Hydrogen in a hard sphere with a cubic field, an electric field and a magnetic field

In atomic units and without spin, H = ½(p + A)² − 1/r + 0.002(x⁴ + y⁴ + z⁴ − 3x²y² − 3y²z² − 3z²x²) + 0.06z, with A = 0.45(−y, x, 0), in the continuum ball r < 4, with ψ = 0 at its wall. Enclose E, the lowest level with L_z ≡ 1 mod 4. Levels are counted within that sector.

Bounds are rounded outwards (lower ones and floors down, upper ones up). Gaps come from the printed numbers.

Split off U = 0.002(x⁴ + y⁴ + z⁴ − 3x²y² − 3y²z² − 3z²x²) + 0.06z + 0.10125(x² + y²), which is at least −128/375 − 0.24 = −218/375 in the ball. The rest, including 0.45L_z, separates, and local energies bound its first levels:
level | orbital (m) | at least | with U = −218/375
1 | 4f (−3) | −0.2070 | −0.7884
2 | 5g (−3) | 0.3799 | −0.2015
3 | 2p (1) | 0.5935 | 0.0121
4 | 8k (−7) | 0.7663 | 0.1849
5 | 6h (−3) | 1.0369 | 0.4555
6 | 3d (1) | 1.0713 | 0.4899
7 | 5f (−3) | 1.5723 | 0.9909
8 | 4f (1) | 1.5930 | 1.0116
9 | 9l (−7) | 1.6388 | 1.0574
10 | 3p (1) | 1.7115 | 1.1301
11 | 7i (−3) | 1.7656 | 1.1842
12 | 5g (1) | 2.1799 | 1.5985

Try f = r(4 − r)Y(1, 1), where Y(ℓ, m) are normalized spherical harmonics with Condon–Shortley signs.
  (x⁴ + y⁴ + z⁴ − 3x²y² − 3y²z² − 3z²x²)Y(1, 1) = r⁴[−(√14/21)Y(3, 1) − (√210/63)Y(3, −3) + (5√462/462)Y(5, 5) + (√55/33)Y(5, 1) + (√2310/1386)Y(5, −3)], and ⟨r⁴⟩ = 1792/33.
  zY(1, 1) = r[(√5/5)Y(2, 1)], and ⟨r⟩ = 5/2.
  (x² + y²)Y(1, 1) = r²[(4/5)Y(1, 1) − (2√14/35)Y(3, 1)], and ⟨r²⟩ = 20/3.
With ⟨½p²⟩ = 21/32 and ⟨1/r⟩ = 7/16, E ≤ 0.65625 − 0.4375 + 0.45 + 0.54 ≤ 1.2088, and the variance is 0.4461. Temple's bound E ≥ ⟨H⟩ − variance/(ρ − ⟨H⟩) needs a floor ρ under level 2 but above ⟨H⟩, and −0.2015 is too low.

To raise it, replace U by sU − (218/375)(1 − s), so that every level rises with s. A floor ρ for one level then stays valid at larger s. There, each negative root of (H − ρ)v = μ(H − ρ)²v in a basis gives a floor ρ + 1/μ for one of the levels below (Lehmann). With 308 polynomials, and each s chosen beforehand from their Ritz values:
s | floor used | new floors, from level 1 | seconds, given the matrices
0.35 | 1.5985 for level 12 | −0.3502, 0.1996, 0.3537, 0.7183, 0.8154, 0.8485, 1.3429, 1.3989, 1.5052, 1.5479, 1.5792 | 0.03
0.4 | 1.5052 for level 9 | −0.2888, 0.2562, 0.4011, 0.7938, 0.8612, 0.9040, 1.3883, 1.4571 | 0.03
0.45 | 1.4571 for level 8 | −0.2276, 0.3125, 0.4482, 0.8690, 0.9067, 0.9595, 1.4333 | 0.03
0.8 | 1.4333 for level 7 | 0.1920, 0.7022, 0.7693, 1.2205, 1.3389, 1.3954 | 0.03
0.9 | 1.3389 for level 5 | 0.3092, 0.8121, 0.8585, 1.3087 | 0.03
1 | 1.3087 for level 4 | 0.4253, 0.9213, 0.9468 | 0.03
With ρ = 0.9213 as the floor for level 2, the single function f still gives nothing. Two orthogonal functions, each normalized, do better:
function | row of H | row of H² | coefficient
r³(4 − r)Y(3, −3) | 0.8726, 1.0365 | 2.8494, 8.3205 | 10
r³(4 − r)(r − 3)Y(3, −3) | 1.0365, 3.1767 | 8.3205, 28.4992 | −3
That mixture has ⟨H⟩ ≈ 53.6603/109 ≈ 0.4923, ⟨H²⟩ ≈ 42.2028/109 ≈ 0.3872 and variance 0.145, so 0.15 ≤ E ≤ 0.50.

Lehmann's lower bound is Temple's for the best mixture. Here it and Ritz's upper bound use polynomials in r, x, y and z that vanish at the wall, and Δ ≈ 0.496 is the distance to level 2.
degree | functions | Lehmann from 0.9213 | Ritz | gap/Δ | seconds, given the matrices
2 | 1 | no bound | 1.2088 | – | 0.002
3 | 3 | no bound | 0.9846 | – | 0.003
4 | 7 | −36 | 1 | 75 | 0.003
5 | 13 | 0.17 | 0.48 | 0.63 | 0.003
6 | 22 | 0.400 | 0.435 | 0.071 | 0.003
8 | 50 | 0.4238 | 0.4259 | 0.0042 | 0.004
10 | 95 | 0.425271 | 0.425371 | 2.0e-4 | 0.007
12 | 161 | 0.4253576 | 0.4253624 | 9.7e-6 | 0.02
15 | 308 | 0.425362033 | 0.425362045 | 2.4e-8 | 0.05
The first floor, −0.2015, is below E itself.

The best function has ⟨x⁴ + y⁴ + z⁴ − 3x²y² − 3y²z² − 3z²x²⟩ ≈ −0.665 (f has 0), ⟨z⟩ ≈ −0.243 (f has 0) and ⟨x² + y²⟩ ≈ 5.82 (f has 5.33), and its largest weights are 0.9698 on Y(3, −3), 0.0144 on Y(4, −3), 0.0140 on Y(5, −3), 9.0e-4 on Y(1, 1) and 6.4e-4 on Y(7, −7) (uncertified).

Scaling the applied fields:
factor | steps in s | level 2's floor before | after | lower | upper
0.1 | 1 | 0.6081 | 0.6681 | 0.192626 | 0.192627
0.3 | 1 | 0.5636 | 0.7841 | 0.314852 | 0.314853
0.7 | 3 | 0.0515 | 0.6455 | 0.521011 | 0.521012
1 | 6 | −0.2015 | 0.9213 | 0.425362 | 0.425363
At factor 1.3 no bound was found.